Temple and Schur bounds for Mn₄ as a square

All 4 sites are Mn²⁺ (s = 5/2). H = Σ J Sᵢ·Sⱼ over 4 bonds (model values, cm⁻¹):
J = 6 on 1–4, 2–3, 3–4
J = 4 on 1–2
Bound E(S), the lowest energy of total spin S, and find the ground state's spin.

Bounds are rounded outwards (lower ones down, upper ones up), and the squared elements w and the terms of Schur's sum are rounded up. Errors and differences come from the printed numbers.

With S(…) summing spins, H is H₀ = 6 S(1,3)·S(2,4) plus V = −2 S₁·S₂. If S(1,3) and S(2,4) have spins a and b, H₀ has Kambe's levels ε = −3 a(a+1) − 3 b(b+1) + 3 S(S+1). Also −2 S₁·S₂ ≥ −2×(5/2)×(5/2) = −12.5.

By Weyl, a sector's nth level is at least its nth ε − 12.5; ρ is this bound for n = 2. Its first Kambe state has ⟨H⟩ = η ≥ E, where each bond of V adds J × projection factors × the dot product of the groups it joins. V's squared elements w to other states follow from 6j symbols, and only nonzero ones are listed. Temple gives E ≥ η − Σw/(ρ − η) if η < ρ. The Schur complement gives E ≥ L if L < ρ and Σ w/(ε − 12.5 − L) ≤ η − L.

S = 0, 6 multiplets: (a, b) = (5, 5) at ε = −180, (4, 4) at −120, (3, 3) at −72, (2, 2) at −36, …
  η = −180 − 2×(1/2)×(1/2)×(−30) = −165, and ρ = −132.5.
  To (4, 4) at −120: w = 2²×275/144 < 7.639
  Temple: E ≥ −165 − 7.639/32.5 ≥ −165.236.
  Schur: L = −165.234 works, as 7.639/32.734 ≤ 0.2334 ≤ 0.234.

S = 1, 15 multiplets: (a, b) = (5, 5) at ε = −174, (4, 5) at −144, (5, 4) at −144, (4, 4) at −114, …
  η = −174 − 2×(1/2)×(1/2)×(−29) = −159.5, and ρ = −156.5.
  To (4, 5) at −144: w = 2²×3/8 = 1.5
  To (5, 4) at −144: w = 2²×3/8 = 1.5
  To (4, 4) at −114: w = 2²×11/6 < 7.334
  Temple: E ≥ −159.5 − 10.334/3 ≥ −162.945.
  Schur: L = −160.472 works, as 1.5/3.972 + 1.5/3.972 + 7.334/33.972 ≤ 0.3777 + 0.3777 + 0.2159 = 0.9713 ≤ 0.972.

S = 2, 21 multiplets: (a, b) = (5, 5) at ε = −162, (4, 5) at −132, (5, 4) at −132, (3, 5) at −108, …
  η = −162 − 2×(1/2)×(1/2)×(−27) = −148.5, and ρ = −144.5.
  To (4, 5) at −132: w = 2²×13/12 < 4.334
  To (5, 4) at −132: w = 2²×13/12 < 4.334
  To (4, 4) at −102: w = 2²×91/54 < 6.741
  Temple: E ≥ −148.5 − 15.409/4 ≥ −152.353.
  Schur: L = −150.208 works, as 4.334/5.708 + 4.334/5.708 + 6.741/35.708 ≤ 0.7593 + 0.7593 + 0.1888 = 1.7074 ≤ 1.708.

Diagonalization certifies −165.139188 ≤ E(0) ≤ −165.139187. Errors from that upper end, relative to η − E ≈ −165 + 165.139187 = 0.139187, with Schur and Ritz keeping the lowest Kambe states exactly:
  Weyl: ≥ −192.5 (19658%)
  Temple: ≥ −165.236 (70%)
  1 state: ≥ −165.234 (68%), ≤ −165 (100%)
  2 states: ≥ −165.13934 (0.11%), ≤ −165.13853 (0.47%)
  3 states: ≥ −165.139188 (<0.01%), ≤ −165.139184 (<0.01%)
Second-order perturbation theory, −165 − 7.639/60 ≈ −165.127, is too high by 8.8% of η − E.

For other spins Weyl gives E(3) ≥ −156.5 from (5, 5), E(4) ≥ −132.5 from (5, 5), E(5) ≥ −102.5 from (5, 5), and no less for the rest. So S = 0 is lowest, by between −160.472 + 165.139187 = 4.667187 and −159.5 + 165.139188 = 5.639188 cm⁻¹.